Consistent marginals for the spin-(3/2, ½) XXZ bond-alternating chain

Each cell n ∈ ℤ has spins aₙ and bₙ of lengths 3/2 and ½ (ħ = 1), and

H = Σₙ [−(aˣₙbˣₙ + aʸₙbʸₙ) − 2 aᶻₙbᶻₙ + bˣₙaˣₙ₊₁ + bʸₙaʸₙ₊₁ + 2 bᶻₙaᶻₙ₊₁].

Bound the ground-state energy per cell, e, by requiring a cluster's density matrix to look translation invariant.

Gaps and percentages come from the printed, rounded numbers, unless stated otherwise.

On the consecutive sites a₁, b₁, a₂, sharing each term equally among its copies gives

K = −(aˣ₁bˣ₁ + aʸ₁bʸ₁) − 2 aᶻ₁bᶻ₁ + bˣ₁aˣ₂ + bʸ₁aʸ₂ + 2 bᶻ₁aᶻ₂,

whose translates add up to H. The sectors of K begin at −3.15811 for total Sᶻ = ±½ (7 states), −2.345 for ±3/2 (5), −1.581 for ±5/2 (3) and 0 for ±7/2 (1). So e ≥ −3.1582 (bounds are verified and rounded outwards). Averaged over translations, the true state has the same reduced density matrix (marginal) on a₁ and a₂, and minimizing ⟨K⟩ under that condition raises the bound to −3.1373. To see what matters, each row below requires one more operator to have the same mean on all its copies in the cluster. Each was picked for its gain and simplicity, from up to 13 tried at that step. Any last rows that gained almost nothing are left out.

operator | copies' means in the previous optimal density matrix | e ≥ | part of the full gain so far
(aᶻₙ)² | 2.233, 2.169 | −3.1373 | 100%

The multipliers of these conditions add terms that cancel between translates. Rounded, they give the certificate

K′ = −(aˣ₁bˣ₁ + aʸ₁bʸ₁) − 2 aᶻ₁bᶻ₁ + bˣ₁aˣ₂ + bʸ₁aʸ₂ + 2 bᶻ₁aᶻ₂ + 0.4 (aᶻ₁)² − 0.4 (aᶻ₂)².

On |3/2, ½, −3/2⟩, |3/2, −½, −½⟩, |½, ½, −½⟩, |½, −½, ½⟩, |−½, ½, ½⟩, |−½, −½, 3/2⟩, |−3/2, ½, 3/2⟩ the matrix is [[−3, 0.5√3, 0, 0, 0, 0, 0], [0.5√3, 2.8, −0.5√3, 0, 0, 0, 0], [0, −0.5√3, −1, 1, 0, 0, 0], [0, 0, 1, 0, −1, 0, 0], [0, 0, 0, −1, 1, 0.5√3, 0], [0, 0, 0, 0, 0.5√3, −2.8, −0.5√3], [0, 0, 0, 0, 0, −0.5√3, 3]]. The sectors of K′ begin at −3.1378 for total Sᶻ = ±½, −2.418 for ±3/2, −1.241 for ±5/2 and 0 for ±7/2. So e ≥ −3.1378. The last row's −3.1373 uses the multipliers before rounding, in a separate certificate.

On a₁…a₃, equal shares give −3.14245, and equal marginals on a₁b₁a₂ and a₂b₂a₃ give −3.12953.

operator | copies' means in the previous optimal density matrix | e ≥ | part of the full gain so far | lost if only this row is dropped (from unrounded values)
(aᶻₙ)² | 2.245, 2.194, 2.181 | −3.13180 | 82% | 83%
bˣₙaˣₙ₊₁ + bʸₙaʸₙ₊₁ | −0.251, −0.271 | −3.12997 | 97% | 14%
aˣₙbˣₙ(aᶻₙ₊₁)² + aʸₙbʸₙ(aᶻₙ₊₁)² | 0.015, 0.010 | −3.12979 | 98% | 1%

Rounded, the multipliers of these conditions give

K″ = −0.5 (aˣ₁bˣ₁ + aʸ₁bʸ₁) − 0.5 (aˣ₂bˣ₂ + aʸ₂bʸ₂) − aᶻ₁bᶻ₁ − aᶻ₂bᶻ₂ + 0.66 (bˣ₁aˣ₂ + bʸ₁aʸ₂) + 0.34 (bˣ₂aˣ₃ + bʸ₂aʸ₃) + bᶻ₁aᶻ₂ + bᶻ₂aᶻ₃ + 0.22 (aᶻ₁)² − 0.45 (aᶻ₂)² + 0.23 (aᶻ₃)² + 0.07 [aˣ₁bˣ₁(aᶻ₂)² + aʸ₁bʸ₁(aᶻ₂)²] − 0.07 [aˣ₂bˣ₂(aᶻ₃)² + aʸ₂bʸ₂(aᶻ₃)²].

The lowest sectors of K″ begin at −3.12959 for total Sᶻ = ±½, −3.12981 for ±3/2 and −2.239 for ±5/2. So e ≥ −3.12981. The last row's −3.12979 uses the multipliers before rounding, and the full −3.12953 uses all the conditions, in separate certificates.

Matrix-product states of bond dimension χ give e ≤ −3.1272 (χ = 2), −3.129140 (χ = 4) and −3.129148 (χ = 8 to 32). The best product state found has −3.000000, so the correlation energy is about 0.129148. The table's three lower bounds impose no condition, equal means for the terms of H, and equal marginals. The gap from the third to −3.129148 is given relative to the correlation energy.

best cluster tried of each length | states | no condition | terms of H | marginals | gap | time
a₁b₁a₂ | 32 | −3.1582 | −3.1582 | −3.1373 | 6.3% | 0.06 s
a₁…b₂ | 64 | −3.186 | −3.155 | −3.1373 | 6.3% | 0.08 s
a₁…a₃ | 256 | −3.14245 | −3.13013 | −3.12953 | 0.30% | 0.3 s
a₁…b₃ | 512 | −3.163 | −3.13000 | −3.129196 | 0.037% | 0.8 s
b₁…b₄ | 1024 | −3.167 | −3.12988 | −3.129166 | 0.014% | 5 s

Hence −3.129166 ≤ e ≤ −3.129148. The lower bound comes from the marginals on b₁…b₄, by a separate certificate that is not printed. On b₁…b₄, operators outside H close 98% of the gap left at −3.12988.

uncertified mean | optimum on 3 spins | on 7 | trial state
aˣₙbˣₙ + aʸₙbʸₙ | 0.030 | 0.012 | 0.012
aᶻₙbᶻₙ | 0.695 | 0.705 | 0.705
bˣₙaˣₙ₊₁ + bʸₙaʸₙ₊₁ | −0.276 | −0.255 | −0.255
bᶻₙaᶻₙ₊₁ | −0.720 | −0.726 | −0.726
(aᶻₙ)² | 2.183 | 2.200 | 2.200

The optimum has entropy 1.00 bits on a₁b₁a₂ but 1.21 on a₁, a drop that no translation-invariant state can have. On b₁…b₄ the drop is 0.011 bits.

With coefficient g on O = bᶻₙaᶻₙ₊₁, equal marginals within a₁…b₃ and freshly optimized trial states with χ ≤ 16 give:

g | e ≥ | e ≤ | product state | gap | ⟨O⟩ at the optimum | in the trial state
0.5 | −2.0598 | −2.0585 | −1.8750 | 0.71% | −0.688 | −0.692
1 | −2.40998 | −2.40966 | −2.25000 | 0.20% | −0.710 | −0.710
2 | −3.129196 | −3.129148 | −3.000000 | 0.037% | −0.726 | −0.726
3 | −3.859307 | −3.859293 | −3.750000 | 0.013% | −0.733 | −0.733
4 | −4.595004 | −4.594998 | −4.500000 | 0.0063% | −0.738 | −0.738